Bound states of a waveguide junction with three leads

· · A · ↑ · · · ·
· B C D E · · · ·
· · · F G H I J ·
K · · L M · · N →
O P Q R S · · · ·
· · T · · · · · ·
· ← U · · · · · ·

A to U are unit squares. Each arrow continues its row or column to infinity. With hard walls, bound the eigenvalues λₙ of −∇² below the continuum.

Bounds are rounded outwards (lower ones down, upper ones up). Gaps and binding energies come from the printed numbers.

The leads are 1 wide, so the continuum's edge is π² = 9.869604. Cutting off the leads and separating these pieces, with Neumann conditions on all sides that aren't entirely wall, can only lower any level that lies below the edge:

piece | size | hard on | levels/π²
A | 1×1 | left, right, top | too high: 1 + (1/2)² = 5/4
B | 1×1 | left, bottom, top | too high: (1/2)² + 1 = 5/4
CDE | 3×1 | right | (1/6)² + 0 = 1/36; (1/2)² + 0 = 1/4; (5/6)² + 0 = 25/36; too high: (1/6)² + 1 = 37/36
FG | 2×1 | left | (1/4)² + 0 = 1/16; (3/4)² + 0 = 9/16; too high: (1/4)² + 1 = 17/16
HI | 2×1 | bottom, top | too high: 0 + 1 = 1
JN | 1×2 | bottom, top | 0 + (1/2)² = 1/4; too high: 0 + 1 = 1
KO | 1×2 | left, bottom, top | (1/2)² + (1/2)² = 1/2; too high: (1/2)² + 1 = 5/4
LMRS | 2×2 | right, bottom | (1/4)² + (1/4)² = 1/8; (1/4)² + (3/4)² = 5/8; (3/4)² + (1/4)² = 5/8; too high: (3/4)² + (3/4)² = 9/8
P | 1×1 | bottom, top | too high: 0 + 1 = 1
Q | 1×1 | top | 0 + (1/2)² = 1/4; too high: 1 + (1/2)² = 5/4
T | 1×1 | left, right | too high: 1 + 0 = 1
U | 1×1 | right, bottom | (1/2)² + (1/2)² = 1/2; too high: (1/2)² + (3/2)² = 5/2

With twelve values below 1, at most twelve levels lie there. Hard walls around DEFGLMRS (2×4, with 5/16, 1/2 and 13/16) prove at least three.

Cut each lead off. A hard wall at the cut raises the levels. A Robin wall with the coefficient κ = √(t − ε), where t is that lead's threshold, can only lower any level that lies below the energy ε. With ε at the edge, finite elements (Lehmann–Goerisch from below, Ritz from above) bracket the count:

lead kept, in widths | Robin levels ≥ | hard levels ≤ | count | time
0 | 2.752, 4.368, 6.758, 7.700, 7.757, 7.977, 8.596, 9.038, 9.580, 10.41 | 2.828, 4.579, 7.082, 7.897, 8.497, 9.011, 9.456, 9.589, 10.93 | 8 to 9 | 0.9 s
1/2 | 2.794, 4.478, 6.922, 7.851, 8.173, 8.323, 9.040, 9.095, 9.593, 10.32 | 2.799, 4.497, 6.972, 7.873, 8.301, 8.742, 9.080, 9.556, 10.15 | 8 to 9 | 1.0 s
3/2 | 2.796, 4.487, 6.946, 7.862, 8.228, 8.490, 9.050, 9.287, 9.605, 10.14 | 2.797, 4.488, 6.949, 7.865, 8.240, 8.532, 9.057, 9.426, 9.662, 10.60 | 9 | 1.2 s

Putting ε at each level gives the lower bounds below, and trial tails that decay at the rate κ give the upper ones. Binding is the edge minus the upper bound.

n | κ | lower | upper | binding/edge | gap/binding
1 | 2.659 | 2.79625 | 2.79628 | 71.7% | 0.00042%
2 | 2.319 | 4.48769 | 4.48772 | 54.5% | 0.00056%
3 | 1.709 | 6.94705 | 6.94728 | 29.6% | 0.0079%
4 | 1.416 | 7.86312 | 7.86326 | 20.3% | 0.0070%
5 | 1.278 | 8.23398 | 8.23407 | 16.6% | 0.0055%
6 | 1.165 | 8.51059 | 8.51079 | 13.8% | 0.015%
7 | 0.9031 | 9.05354 | 9.05365 | 8.27% | 0.013%
8 | 0.7208 | 9.34952 | 9.34982 | 5.27% | 0.058%
9 | 0.4994 | 9.61993 | 9.62004 | 2.53% | 0.044%

So exactly nine levels lie below the edge. The maps give the trial probabilities in percent (uncertified), with the sign of ψ, or ± where both signs matter.

n = 1, with under 1% in the leads:
 ·  · <1  ·  ·  ·  ·  ·
 · <1 <1  6  7  ·  ·  ·
 ·  ·  · 20 26  1 <1 <1
<1  ·  · 16 17  ·  · <1
<1 <1 <1  4  3  ·  ·  ·
 ·  · <1  ·  ·  ·  ·  ·
 ·  · <1  ·  ·  ·  ·  ·

n = 2, with 1% in the leads:
  ·   ·  <1   ·   ·   ·   ·   ·
  ·  <1  −1 −12 −12   ·   ·   ·
  ·   ·   ·  −8  −9  <1  <1  <1
 <1   ·   · +15 +13   ·   ·  <1
 <1  <1  +1 +16 +12   ·   ·   ·
  ·   ·  <1   ·   ·   ·   ·   ·
  ·   ·  <1   ·   ·   ·   ·   ·

n = 3, with 1% in the leads:
  ·   ·  +1   ·   ·   ·   ·   ·
  ·  <1  +8 +18  +9   ·   ·   ·
  ·   ·   ·  ±5 −12  −1  <1  <1
 <1   ·   ·  ±5  −7   ·   ·  <1
 <1  +1  +9 +16  +5   ·   ·   ·
  ·   ·  +2   ·   ·   ·   ·   ·
  ·   ·  <1   ·   ·   ·   ·   ·

n = 4, with 1% in the leads:
  ·   ·  −4   ·   ·   ·   ·   ·
  ·  −2 −21  −6  +1   ·   ·   ·
  ·   ·   ·  ±1  +5  +1  <1  <1
 <1   ·   ·  −1  −2   ·   ·  <1
 +1  +6 +31  +4  −1   ·   ·   ·
  ·   · +10   ·   ·   ·   ·   ·
  ·   ·  +2   ·   ·   ·   ·   ·

n = 5, with 3% in the leads:
  ·   ·  +5   ·   ·   ·   ·   ·
  ·  +3 +21  ±4 −14   ·   ·   ·
  ·   ·   ·  +6  ±3  <1  <1  <1
 <1   ·   ·  ±3  ±2   ·   ·  <1
 +1  +4 +14  ±3  −6   ·   ·   ·
  ·   ·  +6   ·   ·   ·   ·   ·
  ·   ·  +2   ·   ·   ·   ·   ·

n = 6, with 12% in the leads:
  ·   ·  <1   ·   ·   ·   ·   ·
  ·  <1  +1  <1  <1   ·   ·   ·
  ·   ·   ·  <1  <1  +2 +11 +37
 <1   ·   ·  <1  <1   ·   · +37
 <1  <1  <1  <1  <1   ·   ·   ·
  ·   ·  <1   ·   ·   ·   ·   ·
  ·   ·  <1   ·   ·   ·   ·   ·

n = 7, with 1% in the leads:
  ·   ·  +4   ·   ·   ·   ·   ·
  ·  +3 +13  −4  +2   ·   ·   ·
  ·   ·   · −19 +23 +12  +1  −1
 <1   ·   ·  −8  +5   ·   ·  −2
 <1  <1  <1  <1  +2   ·   ·   ·
  ·   ·  <1   ·   ·   ·   ·   ·
  ·   ·  <1   ·   ·   ·   ·   ·

n = 8, with 29% in the leads:
  ·   ·  <1   ·   ·   ·   ·   ·
  ·  <1  <1  <1  <1   ·   ·   ·
  ·   ·   ·  <1  <1  <1  <1  <1
 −3   ·   ·  <1  <1   ·   ·  <1
−12  −7  −2  <1  <1   ·   ·   ·
  ·   · +10   ·   ·   ·   ·   ·
  ·   · +37   ·   ·   ·   ·   ·

n = 9, with 9% in the leads:
  ·   ·  <1   ·   ·   ·   ·   ·
  ·  <1  <1  <1  +1   ·   ·   ·
  ·   ·   ·  <1  −1  −1  <1  <1
+13   ·   ·  <1  +2   ·   ·  <1
+42 +14  −5  −4  +1   ·   ·   ·
  ·   ·  ±1   ·   ·   ·   ·   ·
  ·   ·  +6   ·   ·   ·   ·   ·